Temple's bound for an excited level of He₂H₆⁹⁺ as a piece of the triangular lattice

Nuclei 1–8, of charges 1, 1, 2, 1, 1, 2, 1, 1, are fixed in the xy plane at (0,1), (1,2), (2,3), (3,2), (4,1), (5,0), (6,1) and (7,2), with x in units of 0.5 and y in units of 0.5√3. An electron in ℝ³, at distances r₁, …, r₈ from them, has H = −½Δ − 1/r₁ − 1/r₂ − 2/r₃ − 1/r₄ − 1/r₅ − 2/r₆ − 1/r₇ − 1/r₈ in atomic units. We enclose the lowest level E that transforms like z under C₂h, about the centroid, from a trial function's mean ⟨H⟩ and variance σ².

Bounds are rounded outwards (lower ones down, upper ones up), and gaps come from the printed numbers. Each basis's ⟨H⟩ and Eckart's numerator are rounded up, and ρ and Eckart's denominator down.

The point group C₂h makes the sites within {1,8}, {2,7}, {3,6} and {4,5} equivalent. The distances, which the sums use unrounded, are
site | to 1 | to 2 | to 3 | to 4 | to 5 | to 6 | to 7 | to 8 | others' charge/distance, summed
1 | 0 | 1 | 2 | 1.73 | 2 | 2.65 | 3 | 3.61 | 4.44
2 | 1 | 0 | 1 | 1 | 1.73 | 2.65 | 2.65 | 3 | 6.04
3 | 2 | 1 | 0 | 1 | 2 | 3 | 2.65 | 2.65 | 4.42
4 | 1.73 | 1 | 1 | 0 | 1 | 2 | 1.73 | 2 | 6.65

All trial functions below have E's symmetry. If ρ is at most the next level of that symmetry, then ⟨(H−E)(H−ρ)⟩ ≥ 0, so E ≥ ⟨H⟩ − σ²/(ρ − ⟨H⟩) once ⟨H⟩ < ρ. Birman–Schwinger with N Sturmian shells on each of the 8 sites and a bounded tail certifies these floors under the first three such levels:
N | lowest | second | third | time
2 | −6.89 | −6.27 | −6.14 | 20 ms
4 | −4.73 | −3.55 | −3.31 | 20 ms
6 | −4.57 | −3.04 | −2.87 | 40 ms
8 | −4.55 | −2.97 | −2.82 | 0.1 s
12 | −4.55 | −2.96 | −2.81 | 1.9 s
13 | −4.546 | −2.956 | −2.801 | 2.7 s
So take ρ = −2.96.

Now give each site Gaussians with exponents 0.03×2.5ʲ, j = 0–16 for p, 0–7 for d and 2–5 for f, and keep their combinations of that symmetry; the interval integrals take 19 s. Temple uses the Ritz vector, and Lehmann's bound is Temple's maximized over the basis, which grows in j or in angular momentum, whichever gives the smaller σ². The split is the percentage of σ² within 0.06 of a site, from 0.06 to 0.6, and beyond 0.6 (uncertified).
basis | size | ⟨H⟩ | σ² ≤ | split | Temple | Lehmann | its gap/(−E)
p, j≤4 | 20 | −4.5333 | 0.127 | 1/66/33 | −4.615 | −4.600 | 1.5%
p, j≤6 | 28 | −4.5404 | 0.0393 | 2/47/51 | −4.566 | −4.563 | 0.50%
pd, j≤6 | 84 | −4.54427 | 0.0120 | 7/61/32 | −4.5519 | −4.5513 | 0.15%
pd, j≤8 | 100 | −4.54433 | 0.00530 | 6/25/69 | −4.5477 | −4.5470 | 0.059%
pdf, j≤8 | 148 | −4.544739 | 0.000735 | 48/35/17 | −4.54521 | −4.54518 | 0.0097%
pdf, j≤11 | 160 | −4.544740 | 0.000194 | 4/31/65 | −4.54487 | −4.54485 | 0.0024%
pdf, j≤16 | 180 | −4.544740 | 0.000189 | 2/32/66 | −4.54486 | −4.54485 | 0.0024%
In the last row Temple's bound is 0.000189/1.58 ≈ 0.00012 under ⟨H⟩, and beats the Sturmian floor −4.546.

Raising the top exponent from 46 to 715 divides σ² by 3.8 and lifts Temple's bound by 0.00034, while the unrounded ⟨H⟩ moves by 8×10⁻⁷.

Leaving out some of the 180 functions moves the two unrounded bounds as follows:
left out | ⟨H⟩ rises by | Lehmann falls by
j>8 | 8.1×10⁻⁷ | 0.00033
exponents up to 0.075 | 2.2×10⁻⁶ | 7.7×10⁻⁶
d | 0.0014 | 0.0062
f | 0.00041 | 0.0017
those on {1,8} | 7.4×10⁻⁵ | 0.00075
those on {2,7} | 0.00080 | 0.0053
those on {3,6} | 0.0021 | 0.0058
those on {4,5} | 0.015 | 0.010

The second level's floor from N = 2, −6.27, is under E itself and can't serve as ρ. With ρ = −3.55 from N = 4, Temple's last gap would be 0.00019 in place of 0.00012. Lehmann's method with two levels under ρ = −2.81 gives E ≥ −4.54484. Its floor for the second level of this symmetry is no better than the Sturmian one, which, with the second Ritz value, puts that level in [−2.9560, −2.9544], which is [1.5887, 1.5905] above E. By Eckart's inequality, at most (⟨H⟩ − E)/(ρ − E) ≤ 0.00010/1.58 ≤ 6.4×10⁻⁵ of the last Ritz vector's squared norm lies outside the true state. Altogether −4.54484 ≤ E ≤ −4.54474.